Anisotropic chiral Rabi model: which of two sectors lies lower

A doublet (σz = ±1, σ₊ = σ₋† = |↑⟩⟨↓|) couples to untruncated oscillators a and b. In units of a's quantum,
H = a†a + b†b + 0.25σz + 0.2(aσ₊ + a†σ₋) + 0.8(b†σ₊ + bσ₋).
E₁ is the lowest energy among the states that H connects to |0,0,↓⟩ (no quanta in a, none in b), and E₂ the same for |0,1,↓⟩. Enclose E₂ − E₁.

Bounds are rounded outwards (lower ones down, upper ones up), and pivots are rounded down. Gaps come from the printed numbers.

First sector. aσ₊ annihilates |0,0,↓⟩, and b†σ₊ and a†σ₋ alternately generate |0,0,↓⟩, |0,1,↑⟩, |1,1,↓⟩, |1,2,↑⟩, |2,2,↓⟩, …. In this chain d(n) = ⟨n|H|n⟩ and β(n) = ⟨n−1|H|n⟩², counting sites from 0.
|j,j,↓⟩: d(2j) = j + j − 0.25 = 2j − 0.25, β(2j) = 0.04j.
|j,j+1,↑⟩: d(2j+1) = j + (j+1) + 0.25 = 2j + 1.25, β(2j+1) = 0.64(j+1).
Thus d = −0.25, 1.25, 1.75, 3.25, 3.75, 5.25, 5.75, 7.25, … and β = 0, 0.64, 0.04, 1.28, 0.08, 1.92, 0.12, 2.56, ….

Second sector. aσ₊ annihilates |0,1,↓⟩, and b†σ₊ and a†σ₋ alternately generate |0,1,↓⟩, |0,2,↑⟩, |1,2,↓⟩, |1,3,↑⟩, |2,3,↓⟩, ….
|j,j+1,↓⟩: d(2j) = j + (j+1) − 0.25 = 2j + 0.75, β(2j) = 0.04j.
|j,j+2,↑⟩: d(2j+1) = j + (j+2) + 0.25 = 2j + 2.25, β(2j+1) = 0.64(j+2).
Thus d = 0.75, 2.25, 2.75, 4.25, 4.75, 6.25, 6.75, 8.25, … and β = 0, 1.28, 0.04, 1.92, 0.08, 2.56, 0.12, 3.2, ….

In the first sector, ψ = (20, −9, 1) has Σψ² = 482 and Σdψ² = −100 + 101.25 + 1.75 = 3, and the links subtract 2(180√0.64 + 9√0.04) ≥ 291.6, so ⟨H⟩ ≤ (3 − 291.6)/482 ≤ −0.598. For any weight q > 0, a link can lower the energy by at most qψ(n)² + (β/q)ψ(n−1)², by a completed square. So H ≥ diag R, with R(n) = d(n) − q(n) − β(n+1)/q(n+1) and q(0) = 0. In the second sector, q(2j) = 1.25j and q(2j+1) = 1.25(j+2) give
R(2j) = 2j + 0.75 − 1.25j − 0.512 = 0.75j + 0.238,
R(2j+1) = 2j + 2.25 − 1.25(j+2) − 0.032 = 0.75j − 0.282.
Beyond site 3, R(n) ≥ R(5) = 1.218 ≥ x = 0.137, so there the pivots of H − x, eliminated inwards by p(n) = d(n) − x − β(n+1)/p(n+1), are at least q(n). From q(4) = 2.5, rounding down:
p(3): 4.113 − 0.08/2.5 → 4.081
p(2): 2.613 − 1.92/4.081 → 2.142
p(1): 2.113 − 0.04/2.142 → 2.094
p(0): 0.613 − 1.28/2.094 → 0.001
All are positive, so E₂ ≥ 0.137 > −0.598 ≥ E₁.

Conversely, for E₂, ψ = (20, −11, 1) has Σψ² = 522 and Σdψ² = 300 + 272.25 + 2.75 = 575, and the links subtract 2(220√1.28 + 11√0.04) ≥ 502.2, so ⟨H⟩ ≤ (575 − 502.2)/522 ≤ 0.14. For E₁, q(2j) = 1.6j and q(2j+1) = 1.6(j+1) give
R(2j) = 2j − 0.25 − 1.6j − 0.4 = 0.4j − 0.65,
R(2j+1) = 2j + 1.25 − 1.6(j+1) − 0.025 = 0.4j − 0.375.
Beyond site 3, R(n) ≥ R(4) = 0.15 ≥ x = −0.601, and from q(4) = 3.2:
p(3): 3.851 − 0.08/3.2 → 3.826
p(2): 2.351 − 1.28/3.826 → 2.016
p(1): 1.851 − 0.04/2.016 → 1.831
p(0): 0.351 − 0.64/1.831 → 0.001
Hence 0.735 ≤ E₂ − E₁ ≤ 0.14 + 0.601 = 0.741.

With more digits, and the two gaps' sum relative to the splitting of about 0.738:
last site kept | E₁ | E₂ | both gaps/splitting | decided | time
1 | [−0.6006, −0.5965] | [0.1353, 0.1427] | 0.016 | yes | 8 ms
2 | [−0.59986, −0.59929] | [0.13832, 0.13917] | 0.0019 | yes | 6 ms
3 | [−0.5997466, −0.5997431] | [0.1384103, 0.1384176] | 1.5e-5 | yes | 6 ms
So 0.738153 ≤ E₂ − E₁ ≤ 0.738165 from the last row, against 1 without the coupling. The last row's upper states have ⟨a†a⟩ ≈ 0.00171, ⟨b†b⟩ ≈ 0.162 and ⟨σz⟩ ≈ −0.679, against ⟨a†a⟩ ≈ 0.00219, ⟨b†b⟩ ≈ 1.23 and ⟨σz⟩ ≈ −0.548 (uncertified).

With the couplings scaled by λ:
λ | E₂ − E₁
0.25 | [0.974, 0.975]
0.5 | [0.910, 0.911]
0.75 | [0.827, 0.828]
1 | [0.738, 0.739]
1.25 | [0.647, 0.648]
1.5 | [0.558, 0.559]
2 | [0.382, 0.383]